Casimir inequalities for a spin-1 Heisenberg strip with three sites, two triangles and one square per cell

Each cell n ∈ ℤ has spins aₙ, bₙ and cₙ of length 1 (ħ = 1), and

H = Σₙ [aₙ·bₙ + aₙ·cₙ + aₙ·aₙ₊₁ + bₙ·cₙ₊₁ + cₙ·aₙ₊₁ + cₙ·bₙ₊₁].

Bound the ground-state energy per cell, e, in exact rationals by adding angular momenta.

Bounds and percentage ranges are rounded outwards (lower ends down, upper ends up), but a fraction's decimal after ≈ is rounded to the nearest. The gap and percentages come from the printed bounds.

Averaged over n, let x = ⟨aₙ·bₙ⟩, y = ⟨aₙ·cₙ⟩, z = ⟨aₙ·aₙ₊₁⟩, u = ⟨bₙ·cₙ₊₁⟩, v = ⟨cₙ·aₙ₊₁⟩ and w = ⟨cₙ·bₙ₊₁⟩, so that e = x + y + z + u + v + w. A block here is two groups of spins, with one coupling inside each and one between them. The pairs in a group of total length A add up to [A(A + 1) − Σs(s + 1)]/2, and groups of lengths A ≥ B have a scalar product in [−B(A + 1), AB]. A block's lowest level is a linear inequality on the means, and a linear program combines these.

Single bonds give x ≥ −2, y ≥ −2, z ≥ −2, u ≥ −2, v ≥ −2 and w ≥ −2, so e ≥ −2 − 2 − 2 − 2 − 2 − 2 = −12.

Blocks of three spins:
- With c₁ + a₂ of length 0, 1 or 2, 2 b₂·(c₁ + a₂) + c₁·a₂ is at least 0 − 2 = −2, −4 − 1 = −5 or −6 + 1 = −5, so 2x + v + 2w ≥ −5 (the last optimum had −10).
- With c₁ + a₂ of length 0, 1 or 2, 2 a₁·(c₁ + a₂) + c₁·a₂ is at least 0 − 2 = −2, −4 − 1 = −5 or −6 + 1 = −5, so 2y + 2z + v ≥ −5 (was −10).
Then e = (1/2)(2x + v + 2w) + (1/2)(2y + 2z + v) + u ≥ −5/2 − 5/2 − 2 = −7. An optimal point is x = −1, y = −1, z = −1, u = −2, v = −1, w = −1.

Blocks of up to four spins:
- With c₁ + a₂ of length 0, 1 or 2, 2 (a₁ + b₂)·(c₁ + a₂) + 3 c₁·a₂ is at least 0 − 6 = −6, −6 − 3 = −9 or −12 + 3 = −9, so 2x + 2y + 2z + 3v + 2w ≥ −9 (was −11).
- b₁·(a₁ + c₂) ≥ −1×(2 + 1), so x + u ≥ −3.
- c₂·(b₁ + b₃) ≥ −1×(2 + 1), so u + w ≥ −3.
Then e = (1/4)(2x + 2y + 2z + 3v + 2w) + (1/2)(x + u) + (1/4)(2y + 2z + v) + (1/2)(u + w) ≥ −9/4 − 3/2 − 5/4 − 3/2 = −13/2 = −6.5. An optimal point is x = −1, y = −1, z = −3/2, u = −2, v = 0, w = −1. Such blocks of five or six gain nothing in x, y, z, u, v and w alone.

Bring in the uncoupled p = ⟨aₙ·cₙ₊₁⟩ and q = ⟨cₙ·cₙ₊₂⟩, which must cancel in the end:
- With c₁ + a₂ + c₃ of length 0, 1, 2 or 3, 3 b₂·(c₁ + a₂ + c₃) + c₁·a₂ + c₁·c₃ + a₂·c₃ is at least 0 − 3 = −3, −6 − 2 = −8, −9 + 0 = −9 or −12 + 3 = −9, so 3x + 3u + v + 3w + p + q ≥ −9.
- With c₁ + a₂ of length 0, 1 or 2, −2 c₃·(c₁ + a₂) + c₁·a₂ is at least 0 − 2 = −2, −2 − 1 = −3 or −4 + 1 = −3, so v − 2p − 2q ≥ −3.
Then e = (1/3)(3x + 3u + v + 3w + p + q) + (1/2)(2y + 2z + v) + (1/6)(v − 2p − 2q) ≥ −3 − 5/2 − 1/2 = −6. An optimal point is x = 0, y = −1, z = −1, u = −2, v = −1, w = −1, p = 0, q = 1.

All two-group blocks of up to six among nine consecutive spins (ordered a₁, b₁, c₁, a₂, …), with 24 unknowns, give e ≥ −5.6578 from 16 inequalities, a separate certificate that is not printed. The uncoupled p and q were picked with hindsight, by trying subsets of the means in this program's certificate.

From above, take products of blocks in which two groups at full length are coupled to their least total spin. The projection theorem gives the moments, and a bond between blocks has their product. Periods of 1, 2 and 3 cells were searched.
- Single spins, repeated every two cells: point a₁, b₂, c₂ up and b₁, c₁, a₂ down. Then x = −1, y = −1, z = −1, u = −1, v = 1 and w = −1, so e ≤ −4.
- Pairs: nothing lower was found.
- Up to four spins, repeated every two cells: couple a₁ + b₂ + c₂ (spin 3) with a₂ to total spin 2, pointing up, so that, for example, ⟨a₁·a₂⟩ = −4/3, ⟨aᶻ₁⟩ = 8/9 and ⟨aᶻ₂⟩ = −2/3; point b₁, c₁ down. Then x = (−8/9 − 4/3)/2 = −10/9, y = (−8/9 − 4/3)/2 = −10/9, z = (−4/3 − 16/27)/2 = −26/27, u = −8/9, v = (2/3 + 64/81)/2 = 59/81 and w = −8/9, so e ≤ −343/81 ≈ −4.2346.

Numerically, weighted clusters of 8 spins certify e ≥ −5.532 (0.4 s for the best cluster tried), and a matrix-product state of bond dimension 32 certifies e ≤ −5.209 (2 s). The gap between the rational bounds −5.6578 (from all two-group blocks) and −343/81 is 1.42, about 27% of |e| ≈ 5.209. By the numerical bounds, the rational lower bound's own error is 8 to 32% of that gap.

The matrix-product state has x = −1.157, y = −1.235, z = −1.099, u = −1.318, v = 0.750, w = −1.151, p = 0.855 and q = 0.705 (uncertified). Its excess over −6, which includes its own error, is the sum of each inequality's slack times its multiplier:

inequality | slack | multiplier | product
3x + 3u + v + 3w + p + q ≥ −9 | 0.432 | 1/3 | 0.144
2y + 2z + v ≥ −5 | 1.082 | 1/2 | 0.541
v − 2p − 2q ≥ −3 | 0.630 | 1/6 | 0.105

These products, from the rounded means, add up to 0.790.

With coupling J on the w bonds, e = x + y + z + u + v + Jw. Keep to coupled pairs. Other blocks then matter too, and give y + z + 2v ≥ −4, u + v ≥ −3, y + 2z ≥ −4, y + u + w ≥ −4, x + u + w ≥ −4 and x + v + 2w ≥ −4.

J | optimal x, y, z, u, v, w | e ≥
0 to 1/2 | −1, −1, −1, −2, −1, 0 | −6
1/2 to 5/3 | −1, −1, −3/2, −2, 0, −1 | −11/2 − J
5/3 to 3 | −1, −1, −3/2, −5/4, 1/2, −7/4 | −17/4 − (7/4)J
3 to 4 | 0, −1, −3/2, −1, 0, −2 | −7/2 − 2J